The bottom of a frustrated band on an infinite decorated chain of three sites per cell

The operator cᵢ† puts a particle on site i. H is the sum of h over all shifts of the site numbers by multiples of 3. Enclose the lowest one-particle energy E₀ for
  (a) h = (c₁†c₃ + c₁†c₅ + c₂†c₃ + 2c₂†c₆ + c₃†c₅ + h.c.) + 2c₁†c₁ + 2c₂†c₂ + c₃†c₃
  (b) h = (2c₁†c₃ + c₁†c₅ + 2c₂†c₃ + c₂†c₆ + 2c₃†c₅ + h.c.) + 2c₁†c₁ + 2c₂†c₂ + 2c₃†c₃
  (c) h = (c₁†c₃ + c₁†c₅ + c₂†c₃ + c₂†c₆ − c₃†c₅ + h.c.) + c₁†c₁ − c₂†c₂ − c₃†c₃
  (d) h = (−c₁†c₃ − 2c₁†c₅ − c₂†c₃ − c₂†c₆ + 2c₃†c₅ + h.c.) + 2c₁†c₁ + 2c₂†c₂

Bounds, including intermediate ones, are rounded outwards (lower ones down, upper ones up). Percentages come from the rounded numbers as printed.

(a) For amplitudes that gain a phase z = exp(ik) per cell, H becomes
  [2, z, 1]
  [z⁻¹, 2, 1 + 2z + z⁻¹]
  [1, 1 + 2z⁻¹ + z, 1]
Making every hopping negative can only lower E₀, as replacing ψ by |ψ| shows. The least ratio Hψ/ψ of any positive ψ is then a lower bound (Barta). With all hoppings negative and z = 1, (3, 7, 8) goes to (−9, −21, −23), so E₀ ≥ −3.

With the true signs, and x = cos k in [−1, 1], the leading minors of H + 2.6 are
  4.6
  20.16
  −28.8x² − 25.6x + 56.776 ≥ 2.376, least at x = 1
The last is never negative and the others are positive, so by Sylvester's criterion E₀ ≥ −2.6. But det(H + 2.5) = −28x² − 25x + 51.875 is −1.125 at x = 1, so a level lies below −2.5.

Hence −2.6 ≤ E₀ ≤ −2.5, a gap of 2.4% of the upper bound's depth below the spectrum's mean (at 5/3). Numerically (uncertified) E₀ ≈ −2.5329, so the lower bound has 67% of the slack.

(b) Now H(z) is
  [2, z, 2]
  [z⁻¹, 2, 2 + z + 2z⁻¹]
  [2, 2 + z⁻¹ + 2z, 2]
With all hoppings negative and z = 1, (1, 2, 2) goes to (−4, −7, −8), so E₀ ≥ −4.

With the true signs, the leading minors of H + 3.2 are
  5.2
  26.04
  −33.6x² − 54.4x + 92.608 ≥ 4.608, least at x = 1
So E₀ ≥ −3.2. But det(H + 3.1) = −32.8x² − 53.2x + 85.651 is −0.349 at x = 1, so a level lies below −3.1.

Hence −3.2 ≤ E₀ ≤ −3.1, a gap of 2.0% of the upper bound's depth below the spectrum's mean (at 2). Numerically E₀ ≈ −3.1072, so the lower bound has 93% of the slack.

(c) Now H(z) is
  [1, z, 1]
  [z⁻¹, −1, 1 + z − z⁻¹]
  [1, 1 + z⁻¹ − z, −1]
With all hoppings negative and z = 1, (3, 8, 8) goes to (−13, −35, −35), so E₀ ≥ −35/8 ≥ −4.38.

With the true signs, the leading minors of H + 3.7 are
  4.7
  11.69
  22.8x² + 2x + 1.363 ≥ 1.3191, least at x ≈ −0.044
So E₀ ≥ −3.7. But det(H + 3.6) = 22.4x² + 2x − 1.104 is −1.104 at x = 0, so a level lies below −3.6.

Hence −3.7 ≤ E₀ ≤ −3.6, a gap of 3.1% of the upper bound's depth below the spectrum's mean (at −1/3). Numerically E₀ ≈ −3.6476, so the lower bound has 52% of the slack.

(d) Now H(z) is
  [2, −2z, −1]
  [−2z⁻¹, 2, −1 − z + 2z⁻¹]
  [−1, −1 − z⁻¹ + 2z, 0]
With all hoppings negative and z = 1, (3, 5, 6) goes to (−10, −20, −23), so E₀ ≥ −4.

With the true signs, the leading minors of H + 2.4 are
  4.4
  15.36
  27.2x² + 4.8x + 0.464 ≥ 0.2522, least at x ≈ −0.088
So E₀ ≥ −2.4. But det(H + 2.3) = 26.4x² + 4.6x − 1.973 is −2.169 at x = −0.1, so a level lies below −2.3.

Hence −2.4 ≤ E₀ ≤ −2.3, a gap of 2.8% of the upper bound's depth below the spectrum's mean (at 4/3). Numerically E₀ ≈ −2.3900, so the upper bound has 90% of the slack.